Can H₆⁵⁺ as a piece of the face-centred cubic lattice hold together at any size?

Nuclei 1–6, each of charge 1, are fixed at (0,0,1), (0,1,2), (0,2,1), (1,0,0), (1,0,2) and (2,1,2), in units of a/√2. An electron in ℝ³, at distances r₁, …, r₆ from them, has H = −½Δ − 1/r₁ − … − 1/r₆ in atomic units. Does its ground energy E(a), plus the nuclear repulsion, ever fall below hydrogen's −0.5? If the charges are multiplied by t, below which t* does some size fall under the scaled atom's −0.5t²?

Bounds are rounded outwards (lower ones down, upper ones up), with coefficients of −1/a² rounded up and sizes after "up to" rounded down. The gap comes from the printed bounds.

The point group C₃ makes the sites within {1,2,5} and {3,4,6} equivalent. The repulsion is u/a with u = 6/1 + 3/1.41 + 6/1.73, which with exact distances is between 11.5 and 11.6. So H₆⁵⁺ can be bound only where B = a(−0.5 − E) exceeds u.

Large a. For any vector field F, ‖∇ψ + Fψ‖² ≥ 0 shows that E is above the least value of W = potential + ½div F − ½F². Take F radial, of size Z(1 − r²/(0.5a)²), within 0.5a of each nucleus Z, and zero elsewhere. There the other charges Z′, at distances xa, attract by at most Φ/a + Gr/a², with Φ = Σ Z′/x and G = Σ Z′/(x(x − 0.5)). So W ≥ −Z²/2 − Φ/a − Gr/a² + (Z²r²/2 − 2Zr)/(0.5a)². Minimizing over r leaves −Z²/2 − Φ/a − (2 + 0.25G/Z)²/(0.5a²). Outside, W is harmonic, and it jumps up on leaving a sphere, so it is no lower. With exact distances and Φ and G rounded up, E is above the least of these:
site 1: Φ = 3/1 + 1/1.41 + 1/1.73 ≈ 4.29 and G = 3/(1×0.5) + 1/(1.41×0.914) + 1/(1.73×1.23) ≈ 7.25, giving −0.5 − 4.29/a − 29.1/a²;
site 3: Φ = 1/1 + 1/1.41 + 3/1.73 ≈ 3.44 and G = 1/(1×0.5) + 1/(1.41×0.914) + 3/(1.73×1.23) ≈ 4.18, giving −0.5 − 3.44/a − 18.6/a².

Small a. E rises with a (Lieb–Simon) from the united atom's −18, so B ≤ u up to a = 11.5/17.5 ≥ 0.65. Birman–Schwinger floors carry that on. They keep 3 shells of Sturmians a site, and overstate the attraction by giving all later shells the next one's strength, 1/4:
E(0.65) ≥ −6.67 covers a ≤ 11.5/6.17, so up to 1.8.
E(1.8) ≥ −3.33 covers a ≤ 11.5/2.83, so up to 4.
E(4) ≥ −2.54 covers a ≤ 11.5/2.04, so up to 5.6.
From 5.6 on, the large-a formula gives B ≤ 9.5 ≤ 11.5. So no size of this H₆⁵⁺ is bound. With 1 and 2 shells the steps only get to 2 and 3.7. It takes 3 steps with 3 shells (40 ms) and 2 steps with 4 shells (40 ms).

Charges times t, at size a/t, have t² times the energy and t³ times the repulsion, so t* = sup B/u. (Below it the cluster beats one atom and bare nuclei, though it may still break up in other ways.) The floors below use 11 shells, or where starred Neumann bracketing with a sphere around each nucleus. Between rows E rises, and a²E lies above its chord, being a minimum of functions linear in a. That gives a ceiling on B throughout the stretch from the row before. The last column, from Gaussians, is uncertified.
a | E ≥ | B ≤ | B ≤, throughout | B ≈
0.5 | −7.819 | 3.66 | 3.91 | 3.66
1 | −4.943 | 4.45 | 4.45 | 4.44
1.5 | −3.660 | 4.74 | 4.74 | 4.74
2 | −2.929 | 4.86 | 4.86 | 4.85
2.5 | −2.455 | 4.89 | 4.90 | 4.88
3 | −2.124 | 4.88 | 4.90 | 4.86
4 | −1.695 | 4.78 | 4.88 | 4.75
5 | −1.438 | 4.69 | 4.79 | 4.61
6 | −1.277 | 4.67 | 4.71 | 4.49
8 | −1.114 | 4.92 | 4.92 | 4.35
10 | −1.048 | 5.48 | 5.48 | 4.31
12 | −1.019 | 6.23 | 6.23 | 4.29
15 | −0.9064* | 6.10 | 6.26 | 4.29
Beyond 15, the large-a formula gives B ≤ 6.23. At a = 2.5 a Sturmian trial function has E ≤ −2.446, so B reaches 4.86. The ceiling 6.26 comes from 12 ≤ a ≤ 15, where B is really about 4.29, so most of the slack there is in the floors. So 4.86/11.6 ≤ t* ≤ 6.26/11.5, or t* is in [0.418, 0.545], a gap of 30% of the lower end.